Weighted cluster bounds for the Hubbard model on the diamond lattice at n = 1

Spin-½ electrons move on an infinite three-dimensional lattice with sites A and B in each cell. Each cell's bonds, with the far end's cell offset in brackets, are A–B, B–A(1,0,0), B–A(0,1,0), B–A(0,0,1). Each site has four bonds.

  H = −Σ_bonds t T_ij + Σ_sites (U/2) q_i²,

with T_ij = Σ_σ (c†_iσ c_jσ + h.c.) and q_i = n_i − 1. Here t = 1 and U = 6. There is n = 1 electron per site, and e is the ground-state energy per site. How well do clusters of 2 to 8 sites, and stars, bound e from below?

Bounds are rounded outwards (lower ones down, upper ones up), and levels are rounded down unless marked “about”; a tiny safety margin can shift even round values. Unless stated otherwise, gaps and percentages come from the printed numbers.

Single bonds. Sharing each site's terms equally among its bonds writes H as a sum of two-site operators h.
  4 per cell: h = −T_12 + 0.75(q_1² + q_2²). Its covalent and even ionic singlets form [[0, −2], [−2, 1.5]]. With N = 0 to 4 electrons the lowest levels are 1.5, −0.25, 0.75 − 0.25√73 ≥ −1.3861, −0.25 and 1.5.
The minima add, so e ≥ 4 × (−1.3861)/2 = −2.7722.

Stars. Give each site its own terms and half of each of its bonds. Its neighbours then enter through a single orbital 2, with hopping ½√(Σt²).
  Σt² = 4 × 1², so h = −T_12 + 3 q_1², with lowest levels 3, 1.5 − 0.5√13 ≥ −0.3028, −1, 1.5 − 0.5√13 ≥ −0.3028 and 3 for N = 0 to 4.
So e ≥ 2 × (−1.0000)/2 = −1.0000.

Upper bounds come from trial states. Uncorrelated sites, filled at random so as to minimize just the on-site terms, have energy 0. A Hartree–Fock state (local spins up to 0.40, hardly any net spin) gives e ≤ −0.6191. Separate rods holding 3/4 of the bonds, in matrix-product states of bond dimension 50, give e ≤ −0.5184. A gap is the distance from a lower bound to −0.6191, relative to the energy 0.6191 gained over the uncorrelated sites.

Anderson's clusters. Averaging a ground state over the lattice's symmetries keeps its energy and gives equivalent terms equal means. All sites are equivalent. So if a cluster operator h has the same total coefficient, for each type of term, as one cell of H, then 2e = ⟨h⟩, which is at least the lowest level λ of h over all sectors of particle number and Sᶻ. Particle–hole symmetry makes a chemical potential unnecessary. A cluster's means refer to the lowest state of h, or to a mixture if there are several. The table gives the lower bound on e when each total is shared equally, and when the shares are optimized. Sites are named by position, so B100 is site B of cell (1,0,0).
row | sites | shape | bonds | largest sector | equal weights | optimized | gap | seconds
(a) | A000 B000 A001 | path | 2 | 9 | −1.8201 | −1.6943 | 174% | <0.1
(b) | A000 B000 A001 A010 | star | 3 | 36 | −1.4868 | −1.2527 | 102% | <0.1
(c) | A000 B000 A001 A010 A100 | star | 4 | 100 | −1.3086 | −1.0001 | 62% | 0.1
(d) | B000 A001 B001 A010 B010 A011 | 6-ring | 6 | 400 | −1.4778 | −1.4778 | 139% | 0.1
(e) | A000 B000 A001 B001 A010 A100 | tree | 5 | 400 | −1.4199 | −0.9966 | 61% | 0.7
(f) | A001 B001 B010 A011 B100 A101 A110 | 6-ring, one dangling site | 7 | 1225 | −1.3853 | −1.2251 | 98% | 1
(g) | A001 B001 A002 B010 A011 B011 A101 | tree | 6 | 1225 | −1.3449 | −0.9871 | 59% | 1
(h) | B000 A001 B001 A010 B010 B100 A101 A110 | 8-ring | 8 | 4900 | −1.3667 | −1.3667 | 121% | 2
(i) | A011 B011 A012 A021 B101 B110 A111 B111 | tree | 7 | 4900 | −1.2750 | −0.9498 | 53% | 4
With equal weights (d), (e), (f), (g) and (h) each lose to some smaller cluster. Optimized, (b) with 4 sites beats every equal-weight row. At equal size, optimized (e) beats (d), (g) beats (f) and (i) beats (h) despite having fewer bonds.

Number the sites as listed, from 1. Row (a) has bonds 12 23. Its optimized weights round to
  h = −4(T_12 + T_23)/2 + 0.61(q_1² + q_3²)/2 + 5.39 q_2².
With 0, 1, 2, … electrons the lowest levels are about 6.00, −0.65, −3.23, −3.389, −3.23, −0.65, 6.00. The proved minimum gives e ≥ −3.3886/2 = −1.6943.

Row (c) has bonds 12 23 24 25. Its optimized weights round to
  h = −4(T_12 + T_23 + T_24 + T_25)/4 + 6 q_2².
The levels are about 6.00, −0.61, −2.000, −2.000, −2.000, −2.000, −2.000, −2.000, −2.000, −0.61, 6.00. The proved minimum gives e ≥ −2.0001/2 ≥ −1.0001.

Row (e) has bonds 12 23 25 26 34. Its optimized weights round to
  h = −2.9(T_12 + T_25 + T_26)/3 − 1.07 T_23 − 0.03 T_34 + 0.07(q_1² + q_5² + q_6²)/3 + 5.6 q_2² + 0.34 q_3² − 0.01 q_4².
The levels are about 6.00, −0.24, −1.78, −1.959, −1.977, −1.995, −1.993, −1.995, −1.977, −1.959, −1.78, −0.24, 6.00. The proved minimum gives e ≥ −1.9947/2 ≥ −0.9974. A separate certificate, not shown, has less rounded coefficients, and its own minimum over all particle numbers gives −0.9966.

Row (i) has bonds 12 23 24 27 57 67 78. In its certificate, h is the sum over rows of the coefficient times the average of the operators.
operators | equal share | mean at equal shares (uncertified) | optimized coefficient, rounded
T_ij, total −4:
  T_12, T_23, T_24, T_57, T_67, T_78 | 6/7 | 0.98 | −2.9
  T_27 | 1/7 | 0.61 | −1.1
q_i², total 6:
  q_1², q_3², q_4², q_5², q_6², q_8² | 3/4 | 0.14 | 0.24
  q_2², q_7² | 1/4 | 0.35 | 5.76
The levels are about 6.00, 1.85, −0.97, −1.40, −1.79, −1.82, −1.85, −1.872, −1.900, −1.872, −1.85, −1.82, −1.79, −1.40, −0.97, 1.85, 6.00. The proved minimum gives e ≥ −1.8996/2 = −0.9498. Equal weights let ⟨T_12⟩ exceed ⟨T_27⟩ by 0.37, and the optimum brings both to about 0.81.

Reweighting (i) gains 0.3252, or 50% of its gap at equal weights. By the unrounded bounds of separate runs, reweighting only q_i² gives 76% of that gain and only T_ij gives 7%.

The gap 0.3307 of (i) splits among the terms of H by the difference of their uncertified means:
term | coefficient per site | mean in the bound | in the best trial state | part of the gap
T_ij | −2 | 0.8128 | 0.5794 | 0.467
q_i² | 3 | 0.2253 | 0.1799 | −0.136

Result: −0.9498 ≤ e ≤ −0.6191, a gap of 53%. The lower bound comes from row (i), as worked above.